The 6gπ level of BH⁵⁺ at R = 3 bohr

An electron in ℝ³ has H = −½Δ − 5/r_A − 1/r_B in atomic units, with A and B fixed 3 apart. In ξ = (r_A+r_B)/3 and η = (r_B−r_A)/3, 6gπ has axial angular momentum m = 1, one node in ξ and 3 nodes in η. We enclose the 6gπ eigenvalue E.

Bounds are rounded outwards (lower ones down, upper ones up). Gaps and percentages come from the printed numbers, unless stated otherwise.

At R = 0 the level is the 6g state of charge 6, at −1/2. 3pπ, 4dπ, 5fπ and 6gπ never cross, so at large R they end at −25/18 (n = 3 on A), −25/32 (n = 4 on A), −1/2 (n = 5 on A) and −25/72 (n = 6 on A), 6gπ with parabolic numbers n₁ = 1, n₂ = 3. The united-atom series −1/2 − (17/8316)R² estimates −0.51840, without proof.

With E = −(2/9)p², 2r_Ar_B(H−E) splits into
X = −∂(ξ²−1)∂ + 1/(ξ²−1) + p²(ξ²−1) − 18ξ on ξ > 1 and Y = −∂(1−η²)∂ + 1/(1−η²) + p²(1−η²) − 12η on |η| < 1.
Let α be X's second eigenvalue, and β Y's fourth. Both grow with p, and they cancel at the p of 6gπ. So any p and λ with α ≥ λ ≥ −β prove E ≥ −(2/9)p², and the reverse inequalities prove the reverse.

For a lower bound take p = 1.535 and λ = −21.9, and put ν = 18/2p = 1800/307 and x = 3.07(ξ−1). Expand in Laguerre functions, f = √x e^(−x/2) Σ cₖLₖ⁽¹⁾(x), whose squared norms go as the binomials C(k+1,1). X is the diagonal 6.14(k+1) − ν(ν−1) − 18, plus D†D with D = x d/dx + x/2 − 1493/307, minus 1.535/(x+6.14). D†D is a sum of squares that link neighbouring k. The last term is −1/4 plus more squares, since f²x/(x+6.14) is the minimum of (f−d)² + xd²/6.14 over a second series d with coefficients dₖ. Dropping the squares that reach k ≥ 4 can only lower X + 21.9. It leaves a diagonal tail ≥ 5.83 and this form, exact in the proof and rounded here:
−18.72c₀² − 25.17c₁² − 19.33c₂² − 1.215c₃² + (4.363c₀ + 2c₁)² + 2(3.363c₁ + 3c₂)² + 3(2.363c₂ + 4c₃)² + 0.25(c₀ − d₀)² + 0.5(c₁ − d₁)² + 0.75(c₂ − d₂)² + (c₃ − d₃)² + 0.08143(d₀ − d₁)² + 0.2443(d₁ − d₂)² + 0.4886(d₂ − d₃)².
Gaussian elimination, here and below on the exact form, gives the pivots 0.331 (d₀), 0.375 (c₀), 0.796 (d₁), −202 (c₁), 1.41 (d₂), 17.8 (c₂), 1.32 (d₃), 2.37 (c₃). Each negative one counts an eigenvalue under λ, and with one negative pivot, α ≥ −21.9.

On series Σ (2l+1)uₗPₗ⁽¹⁾(η) of associated Legendre functions, Y − 21.9 has the form Σ C(l+1,2)[(2l+1)(l²+l−33.9)uₗ² + 12(l+2)(uₗ−uₗ₊₁)² + 2.356225(l+2)(l+3)(uₗ−uₗ₊₂)²/(2l+3)]. Dropping the squares that reach l ≥ 8 leaves a tail ≥ 38.1 and this symmetric 7×7 band matrix:
l | diagonal | to l+1 | to l+2 | pivot
1 | −54.05 | −36 | −5.655 | −54.0
2 | −218.3 | −144 | −20.20 | −194
3 | −363.0 | −360 | −47.12 | −261
4 | −60.84 | −720 | −89.96 | 398
5 | 1536 | −1260 | −152.2 | 458
6 | 5577 | −2016 | – | 1221
7 | 11450 | – | – | 6342
With 3 negative pivots, β ≥ 21.9 and E ≥ −(2/9)(1.535)² ≥ −0.524.

For an upper bound keep every square, but set the coefficients with k ≥ 4 or l ≥ 8 to zero, which can only raise α and β. At p = 1.515, λ = −22 and ν = 600/101, X + 22 gives
−19.54c₀² − 26.96c₁² − 22.26c₂² − 5.440c₃² + (4.441c₀ + 2c₁)² + 2(3.441c₁ + 3c₂)² + 3(2.441c₂ + 4c₃)² + 4(1.441c₃)² + 0.25(c₀ − d₀)² + 0.5(c₁ − d₁)² + 0.75(c₂ − d₂)² + (c₃ − d₃)² + 0.08251(d₀ − d₁)² + 0.2475(d₁ − d₂)² + 0.4950(d₂ − d₃)² + 0.8251d₃²,
with pivots 0.333 (d₀), 0.241 (c₀), 0.794 (d₁), −330 (c₁), 1.42 (d₂), 15.3 (c₂), 2.14 (d₃), −4.37 (c₃), so α < −22. Y − 22 gives Σ C(l+1,2)[(2l+1)(l²+l−34)uₗ² + 12(l+2)(uₗ−uₗ₊₁)² + 2.295225(l+2)(l+3)(uₗ−uₗ₊₂)²/(2l+3)]:
l | diagonal | to l+1 | to l+2 | pivot
1 | −54.49 | −36 | −5.509 | −54.5
2 | −220.3 | −144 | −19.67 | −197
3 | −368.6 | −360 | −45.90 | −268
4 | −72.69 | −720 | −87.64 | 376
5 | 1514 | −1260 | −148.3 | 362
6 | 5779 | −2016 | – | 232
7 | 14769 | – | – | −14333
With 4 negative pivots, β < 22 and E < −0.510.

Keeping N Laguerre and L Legendre terms, and tuning p, gives these bounds on E. The spreads are the distances between the two bounds on α, and on β, at the true p.
N | L | α spread | β spread | lower | upper | gap/(−E) | time
0 | 0 | – | – | −1.37 | none | – | 6 ms
3 | 5 | 3 | 3 | −0.575 | −0.446 | 25% | 10 ms
4 | 7 | 0.3 | 0.03 | −0.5201 | −0.5134 | 1.3% | 10 ms
5 | 9 | 0.001 | 3×10⁻⁵ | −0.517991 | −0.517961 | 0.0058% | 9 ms
6 | 9 | 8×10⁻⁶ | 3×10⁻⁵ | −0.51798246 | −0.51798158 | 0.00017% | 9 ms
8 | 11 | 1×10⁻⁸ | 7×10⁻⁹ | −0.51798171556 | −0.51798171512 | 8.5×10⁻⁸% | 10 ms
The first row, with no squares, solves 8p + 9/p − 81/p² = 10.25. With long cuts but one whole group of squares omitted, the bound is −0.959 without 12(1−η) (85% too low), −0.751 without D†D (45% too low), −0.547 without p²(1−η²) (5.6% too low) and −0.5202 without the differences of the dₖ (0.43% too low). The estimate −0.51840 was 0.081% too low.

Uncertified, the eigenfunctions of X and Y for 6gπ have ⟨ξ⟩ = 2.924, ⟨ξ²⟩ = 11.13, ⟨η⟩ = −0.128 and ⟨η²⟩ = 0.476. So ⟨1/r_A⟩ = (2/3)(2.924 − 0.128)/(11.13 − 0.476) = 0.175, ⟨1/r_B⟩ = (2/3)(2.924 + 0.128)/(11.13 − 0.476) = 0.191. Their unrounded values give ⟨−½Δ⟩ = 0.548 and, by the virial theorem, dE/dR = −0.010.

Going through the components of 6g, cuts that reach a gap of 0.01% before rounding give:
level | ξ, η nodes | p | N | L | E
6gσ | 1, 4 | 1.5 | 6 | 9 | [−0.52987, −0.52983]
6gπ | 1, 3 | 1.5 | 6 | 8 | [−0.51801, −0.51798]
6gδ | 1, 2 | 1.5 | 5 | 7 | [−0.50311, −0.50308]
6gφ | 1, 1 | 1.5 | 5 | 6 | [−0.48977, −0.48975]
6gγ | 1, 0 | 1.5 | 4 | 5 | [−0.47856, −0.47854]
This proves 6gσ < 6gπ < 6gδ < 6gφ < 6gγ.